Two unequal rooms joined by three doors

The hard box 0 < x < 8, 0 < y < 5 has a thin hard wall at x = 7, open for 0 < y < 1, 2 < y < 3 and 4 < y < 5. Bound the lowest levels of the continuum −∇².

Bounds, including those on the lowest level's shift, are rounded outwards (lower ones down, upper ones up). Gaps, percentages and the shift come from the printed numbers.

Without the wall, the first levels are 89π²/1600 = 0.5490 and 41π²/400 = 1.012. With the doors shut, the first is 74π²/1225 = 0.5962047. At energy E, the mode sin qy with q = mπ/5 has κ = √(q² − E), and with unit value at the wall and zero at both ends, its slope drops there by D = κ(coth 7κ + coth κ).

Weinstein's method lowers the levels by relaxing ψ = 0 on the wall to the single condition ∫gψ dy = 0. Take g = 6 on (1, 1.25), 5 on (1.25, 1.75), 12 on (1.75, 2), 12 on (3, 3.25), 5 on (3.25, 3.75) and 6 on (3.75, 4), so that G = ∫g sin qy dy = [6 cos(q) − cos(5q/4) + 7 cos(7q/4) − 12 cos(2q) + 12 cos(3q) − 7 cos(13q/4) + cos(15q/4) − 6 cos(4q)]/q. At E = 0.59:

m | κ | D | G | G²/D ≤
1 | 0.441832i | −8.119 | 11.512 | −16.32
3 | 1.721 | 3.556 | 1.748 | 0.86
5 | 3.046 | 6.106 | −7.858 | 10.12
7 | 4.331 | 8.663 | 3.748 | 1.63
9 | 5.6025 | 11.21 | −2.051 | 0.38
11 | 6.869 | 13.74 | 2.341 | 0.40
13 | 8.132 | 16.26 | 1.828 | 0.21
15 | 9.393 | 18.79 | −5.020 | 1.35
17 | 10.654 | 21.31 | 2.633 | 0.33
19 | 11.913 | 23.83 | −0.222 | 0.01

The modes that the table skips have G = 0. The later terms add at most 0.66, for a total of at most −0.37. A negative total means that the constraint removes the one level below E, so λ₁ ≥ 0.59. From above, let ψ solve −∇²ψ = Eψ in each room. Across the doors it is piecewise linear, with 0 at the ends and 1 at 0.5, 3 at 2.5 and 1 at 4.5. Its transform is F = [4 sin(q/2) − 2 sin(q) − 6 sin(2q) + 12 sin(5q/2) − 6 sin(3q) − 2 sin(4q) + 4 sin(9q/2)]/q². At E = 0.593:

m | κ | D | F | F²D ≤
1 | 0.4452144i | −16.81 | 1.794 | −54.10
3 | 1.7205 | 3.555 | −0.641 | 1.47
5 | 3.04575 | 6.1053 | 2.0264 | 25.08
7 | 4.330 | 8.662 | −0.454 | 1.79
9 | 5.602 | 11.20 | 0.883 | 8.74
11 | 6.868 | 13.74 | −0.591 | 4.80
13 | 8.132 | 16.26 | 0.132 | 0.29
15 | 9.393 | 18.79 | −0.225 | 0.96
17 | 10.654 | 21.31 | 0.020 | 0.01
19 | 11.913 | 23.83 | −0.005 | 0.01

The modes that the table skips have F = 0. The later terms add at most 1.13, for a total of at most −9.82. This has the sign of ∫|∇ψ|² − Eψ², so λ₁ ≤ 0.593. With several functions of each kind the sums become matrices, whose negative eigenvalues count the levels. The first row below starts afresh, with a constant g on each piece of wall and a single hat function in each door, and later rows subdivide these, most finely near the wall's tips.

functions g, ψ | λ₁ | λ₂ | λ₃ | λ₄ | λ₁'s gap/shift | time
2, 3 | 0.5889 to 0.5924 | 1.169 to 1.185 | 1.776 to 1.779 | 2.129 to 2.169 | 64% | 0.1 s
8, 7 | 0.5901 to 0.5915 | 1.175 to 1.181 | 1.776 to 1.778 | 2.145 to 2.160 | 26% | 0.2 s
16, 17 | 0.59056 to 0.59090 | 1.176 to 1.179 | 1.777 to 1.778 | 2.150 to 2.154 | 6.2% | 0.3 s
36, 41 | 0.590712 to 0.590738 | 1.177 to 1.178 | 1.777 to 1.778 | 2.151 to 2.152 | 0.48% | 0.5 s

The shift of λ₁ from the shut room is 0.005466 to 0.005493, and the table divides by the first. That is 12% of what removing the wall would give, with 60% of it open.